The hyperfine ground state of a copper complex with 33 nuclei

A spin 1/2, S₁, has H = Σ A S₁·I (model values, MHz) with 1 × ⁶³Cu (I = 3/2, A = 60), 4 × ³¹P (I = 1/2, A = 50), 8 × ¹H (I = 1/2, A = 40), 4 × ³¹P (I = 1/2, A = 24), 8 × ¹⁴N (I = 1, A = 15), 4 × ³¹P (I = 1/2, A = 4), 2 × ¹H (I = 1/2, A = 2) and 2 × ¹H (I = 1/2, A = 1). Bound the lowest energy E₀.

Bounds are rounded outwards (lower ones down, upper ones up), term by term in the sums for δ. Errors come from the printed bounds.

E₀ is at least the sum of the minima of H's parts, and for spins a ≤ b a dot product lies between −a(b+1) and ab. Nucleus by nucleus, E₀ ≥ −60×(1/2)×(3/2 + 1) − 4×50×(1/2)×(1/2 + 1) − 8×40×(1/2)×(1/2 + 1) − 4×24×(1/2)×(1/2 + 1) − 8×15×(1/2)×(1 + 1) − 4×4×(1/2)×(1/2 + 1) − 2×2×(1/2)×(1/2 + 1) − 2×1×(1/2)×(1/2 + 1) = −673.5.

Call the groups' total spins S₂ to S₉. A star of bonds has no sign problem, so by Perron–Frobenius the ground state has each at its largest size, K = 3/2 for S₂, 4×1/2 = 2 for S₃, 8×1/2 = 4 for S₄, 4×1/2 = 2 for S₅, 8×1 = 8 for S₆, 4×1/2 = 2 for S₇, 2×1/2 = 1 for S₈ and 2×1/2 = 1 for S₉. Lieb–Mattis gives its total spin, S = |3/2 + 2 + 4 + 2 + 8 + 2 + 1 + 1 − 1/2| = 21. The collinear state gives E₀ ≤ −(1/2)×(60×3/2 + 50×2 + 40×4 + 24×2 + 15×8 + 4×2 + 2×1 + 1×1) = −264.5, and group by group E₀ ≥ −60×(1/2)×(3/2 + 1) − 50×(1/2)×(2 + 1) − 40×(1/2)×(4 + 1) − 24×(1/2)×(2 + 1) − 15×(1/2)×(8 + 1) − 4×(1/2)×(2 + 1) − 2×(1/2)×(1 + 1) − 1×(1/2)×(1 + 1) = −362.5.

Slice the couplings into nested layers, each with one coupling to a sum of spins S(…):
  10 S₁·S₂ ≥ −10×(1/2)×(3/2 + 1) = −12.5
  10 S₁·S(2,3) ≥ −10×(1/2)×(7/2 + 1) = −22.5
  16 S₁·S(2,3,4) ≥ −16×(1/2)×(15/2 + 1) = −68
  9 S₁·S(2,3,4,5) ≥ −9×(1/2)×(19/2 + 1) = −47.25
  11 S₁·S(2…6) ≥ −11×(1/2)×(35/2 + 1) = −101.75
  2 S₁·S(2…7) ≥ −2×(1/2)×(39/2 + 1) = −20.5
  S₁·S(2…8) ≥ −1×(1/2)×(41/2 + 1) = −10.75
  S₁·S(2…9) ≥ −1×(1/2)×(43/2 + 1) = −11.25
So E₀ ≥ −294.5.

For spin 1/2 and A > 0 the ground state has every group up and the central spin down, mixed with single flip-flops. Its energy is −ΣAK/2 − δ, where the secular equation reads δ = Σ A²K/(2ΣAK + 2δ − A). Here 2ΣAK = 1058 and A²K = 60²×3/2 = 5400, 50²×2 = 5000, 40²×4 = 6400, 24²×2 = 1152, 15²×8 = 1800, 4²×2 = 32, 2²×1 = 4, 1²×1 = 1. The right side falls with δ, so upper and lower bounds alternate, starting from half the largest A:
  δ ≤ 30 gives δ ≥ 5400/1058 + 5000/1068 + 6400/1078 + 1152/1094 + 1800/1103 + 32/1114 + 4/1116 + 1/1117 ≥ 5.1 + 4.68 + 5.93 + 1.05 + 1.63 + 0.02 + 0.003 + 0.0008 = 18.4138
  δ ≥ 18.4138 gives δ ≤ 5400/1034.8276 + 5000/1044.8276 + 6400/1054.8276 + 1152/1070.8276 + 1800/1079.8276 + 32/1090.8276 + 4/1092.8276 + 1/1093.8276 ≤ 5.22 + 4.79 + 6.07 + 1.08 + 1.67 + 0.03 + 0.004 + 0.001 = 18.865
  δ ≤ 18.865 gives δ ≥ 5400/1035.73 + 5000/1045.73 + 6400/1055.73 + 1152/1071.73 + 1800/1080.73 + 32/1091.73 + 4/1093.73 + 1/1094.73 ≥ 5.213 + 4.781 + 6.062 + 1.074 + 1.665 + 0.029 + 0.003 + 0.0009 = 18.8279
  δ ≥ 18.8279 gives δ ≤ 5400/1035.6558 + 5000/1045.6558 + 6400/1055.6558 + 1152/1071.6558 + 1800/1080.6558 + 32/1091.6558 + 4/1093.6558 + 1/1094.6558 ≤ 5.215 + 4.782 + 6.063 + 1.075 + 1.666 + 0.03 + 0.004 + 0.001 = 18.836
So E₀ ≥ −(1058/4 + 18.836) = −283.336, and E₀ ≤ −283.3279.

From above, couple spins of sizes a and b to c (a ⊗ b → c), step by step. In a coupled state Sᵢ acts as gᵢS(X) (projection theorem), with g = 1 at first. Joining X to Y adds the energy G times the product S(X)·S(Y), where G = Σ A gᵢgⱼ over the bonds between them:
  Align S(2…6) to 35/2: g = 3/35 for spin 3/2, 4/35 for spin 2, 8/35 for spin 4 and 16/35 for spin 8.
  Align S(7,8,9) to 4: g = 1/4 for spin 1 and 1/2 for spin 2.
  S₁ with S(2…6), 1/2 ⊗ 35/2 → 17: product (306 − 0.75 − 323.75)/2 = −9.25, G = 60×(3/35) + 50×(4/35) + 40×(8/35) + 24×(4/35) + 15×(16/35) = 29.6, energy −273.8; g scales by (0.75 − 9.25)/306 = −1/36 and 37/36.
  S(1…6) with S(7,8,9), 17 ⊗ 4 → 21: product (462 − 306 − 20)/2 = 68, G = 4×(−1/36)×(1/2) + 2×(−1/36)×(1/4) + 1×(−1/36)×(1/4) = −11/144, energy −187/36.
So E₀ ≤ −273.8 − 187/36 < −278.99, with S = 21.

Diagonalizing 9 states certifies −283.3327 ≤ E₀ ≤ −283.3326 MHz. Measured from the upper end, and relative to the 18.8326 that it gains below the collinear state, the errors are 2072% for nuclei, 420% for groups, 59% for layers, 0.018% for δ's lower bound on E₀ and 23% for the coupled state. At total Sᶻ = 21, ⟨Sᶻ⟩ ≈ −0.465 for S₁, 1.490 for S₂, 1.991 for S₃, 3.989 for S₄, 1.998 for S₅, 7.997 for S₆, 2.000 for S₇, 1.000 for S₈ and 1.000 for S₉.